Boundary terms in a cluster bound for the depleted Kondo model on the chain with third-neighbour bonds at n = 3/4

Spin-½ electrons move on an infinite one-dimensional lattice with sites A and B in each cell. Each site i of kind A also has a localized spin ½, labelled i′. Each cell's bonds, with the far end's cell offset in brackets, are of two types:
  α (first neighbours): A–B, B–A(1), with t = 1
  β (third neighbours): A–B(1), B–A(2), with t = −0.3
Each site has four bonds.

  H = −Σ_bonds t T_ij + Σ_sites J_K S_i·S_i′,

with T_ij = Σ_σ (c†_iσ c_jσ + h.c.), n_i = n_i↑ + n_i↓ and S_i the spin at i. Here J_K = 1 on A; J_K = 0 on B. There are n = 3/4 electrons per site, or 3/2 per cell, and e is the ground-state energy per site.

Take the cluster A0 B0 A1 B1, with sites numbered 1 to 4 in that order. Sites are named by position, so B1 is site B of cell 1. Which equalities between the means of equivalent operators raise its lower bound on e most, starting from equal weights?

Bounds are rounded outwards (lower ones down, upper ones up). Gaps and percentages come from the printed numbers.

Averaging a ground state over the lattice's symmetries keeps its energy and gives equivalent terms equal means. So if a cluster operator h has the same total coefficient, for each type of term, as one cell of H − μ Σ n_i, then 2e − 1.5μ = ⟨h⟩, which is at least the lowest level λ of h over all sectors of particle number and Sᶻ. Each bound has its own best μ, and a cluster's means refer to a mixture of the lowest states of h with the right density. The cluster has the bonds α 12 23 34, β 14. Equal weights give
  h = −(2/3)(T_12 + T_23 + T_34) + 0.6 T_14 + 0.5(S_1·S_1′ + S_3·S_3′) − μ[0.5(n_1 + n_2 + n_3 + n_4)],
and e ≥ −1.5036 at μ ≈ −1.41. The largest sector has 104 states. Some of the means that should agree are (uncertified)
  S_1·S_1′ −0.428, S_3·S_3′ −0.082;
  T_12 0.866, T_23 1.453, T_34 1.271;
  n_1 0.627, n_3 0.976;
  n_2 0.788, n_4 0.610.

Upper bounds come from trial states. Uncorrelated sites, filled at random so as to minimize just the on-site terms, have energy −0.375. A Fermi sea among frozen local spins (hardly any net spin) gives e ≤ −1.2349. Matrix-product states of bond dimension 16, 40 and 100 give e ≤ −1.2548, −1.2645 and −1.2682. A gap is the distance from a lower bound to −1.2682, relative to the energy −0.375 + 1.2682 = 0.8932 gained over the uncorrelated sites.

If operators F and G are equivalent in the lattice, a multiple of F − G may be added to h, and the best one forces ⟨F⟩ = ⟨G⟩. We write X_ij = Σ_σ (c†_iσ c_jσ + h.c.) n_i,−σ, Y_ij = Σ_σ (c†_iσ c_jσ + h.c.)(n_i,−σ − n_j,−σ)² and S_ij = ½ c†_i σ c_j + h.c. (σ being the Pauli matrices). For the five types of operator whose means disagree most, among simple ones on up to three orbitals, imposing just the most violated relation gives
  Y_23 − Y_12, with mean 0.740: e ≥ −1.4975;
  X_32 − X_12, with mean 0.602: e ≥ −1.4971;
  T_23 − T_12, with mean 0.587: e ≥ −1.4977;
  S_3′·S_23 − S_1′·S_12, with mean 0.439: e ≥ −1.4966;
  n_1 S_3·S_3′ − n_3 S_1·S_1′, with mean 0.368: e ≥ −1.4968.
Each step below makes such trials and keeps the best, reoptimizing all coefficients. An arrow is a translation, and ~ another symmetry.
step | F | G | their sites | ⟨F⟩, ⟨G⟩ before | both after | lower bound | its rise as a share of the starting gap
1 | S_3′·S_23 | S_1′·S_12 | A1 B0 ~ A0 B0 | 0.033, −0.406 | −0.099 | −1.4966 | 3.0%
2 | n_2 | n_4 | B0 → B1 | 0.886, 0.513 | 0.700 | −1.4905 | 2.6%
3 | S_1′·S_13 | S_3′·S_13 | A0 A1 ~ A1 A0 | 0.036, −0.013 | 0.010 | −1.4902 | 0.1%
4 | S_3·S_3′ | S_1·S_1′ | A1 → A0 | −0.249, −0.264 | −0.256 | −1.4901 | 0.04%
5 | T_12 | T_23 | A0 B0 ~ B0 A1 | 1.082, 1.043 | 1.063 | −1.4899 | 0.1%
6 | T_23 | T_34 | B0 A1 ~ A1 B1 | 1.063, 1.043 | 1.054 | −1.4898 | 0.04%
7 | n_3 | n_1 | A1 → A0 | 0.806, 0.793 | 0.800 | −1.4898 | 0%

Steps 1 and 3 bring in operators that h did not contain. Rounded to three decimals, the final certificate, at μ = −1.456, adds to h
  0.032(S_3′·S_23 − S_1′·S_12) + 0.015(n_2 − n_4) + 0.017(S_1′·S_13 − S_3′·S_13) + 0.072(S_3·S_3′ − S_1·S_1′) + 0.04(T_12 − T_23) + 0.022(T_23 − T_34) + 0.018(n_3 − n_1).
With 0, 1, 2, … electrons the lowest levels are about 0.00, −0.49, −0.795, −0.796, −0.795, 0.61, 2.11, 3.89, 5.82. The proved minimum gives e ≥ [−0.7960 − 1.456 × 1.5]/2 = −1.4900. A separate certificate, not shown, has less rounded coefficients, and its own minimum over all particle numbers gives −1.4898.

Optimizing the weights of H's terms imposes 5 relations and gives −1.4899. Whole families (on any orbitals, primed or not), with d_i = n_i↑ n_i↓, P_ij = c†_i↑ c†_i↓ c_j↓ c_j↑ + h.c. and R_kij = c†_k↑ c†_k↓ (c_i↓ c_j↑ + c_j↓ c_i↑) + h.c., add to that:
family | more relations | lower bound | share of that gap closed
+ S_k·S_ij | 6 | −1.4898 | 0.05%
+ n_k S_i·S_j | 12 | −1.4898 | 0.05%
+ the families on up to two orbitals together | 27 | −1.4898 | 0.05%
+ the families on up to three orbitals together | 63 | −1.4897 | 0.1%
The single families' largest mismatches at the optimized weights are S_3′·S_23 −0.243 against S_1′·S_12 −0.265; n_1 S_2·S_3′ −0.038 against n_3 S_1′·S_2 −0.054.
The families S_i·S_j, d_k S_i·S_j, X_ij, Y_ij, n_i d_j, d_i, P_ij, n_i n_j, d_i d_j, n_k T_ij, R_kij and d_k T_ij, with 45 relations in all, gain next to nothing alone and have no row. The last row took 0.4 s from a warm start, and the seven chosen relations reach 99.3% of its gain over their starting point.

The gap 0.2215 of the best bound splits among the terms of H by the difference of their uncertified means:
term | coefficient per site | mean in the bound | in the best trial state | part of the gap
S_i·S_i′ on A | 0.5 | −0.2564 | −0.1920 | 0.0322
T_ij on α bonds | −1 | 1.0524 | 1.0930 | −0.0406
T_ij on β bonds | 0.3 | −1.0304 | −0.2641 | 0.2299

Result: −1.4897 ≤ e ≤ −1.2682, a gap of 25%. The lower bound comes from adding the families on up to three orbitals together, by a separate certificate that is not shown. The best mean-field energy found, −1.2349, is too high by 0.0333 to 0.2548.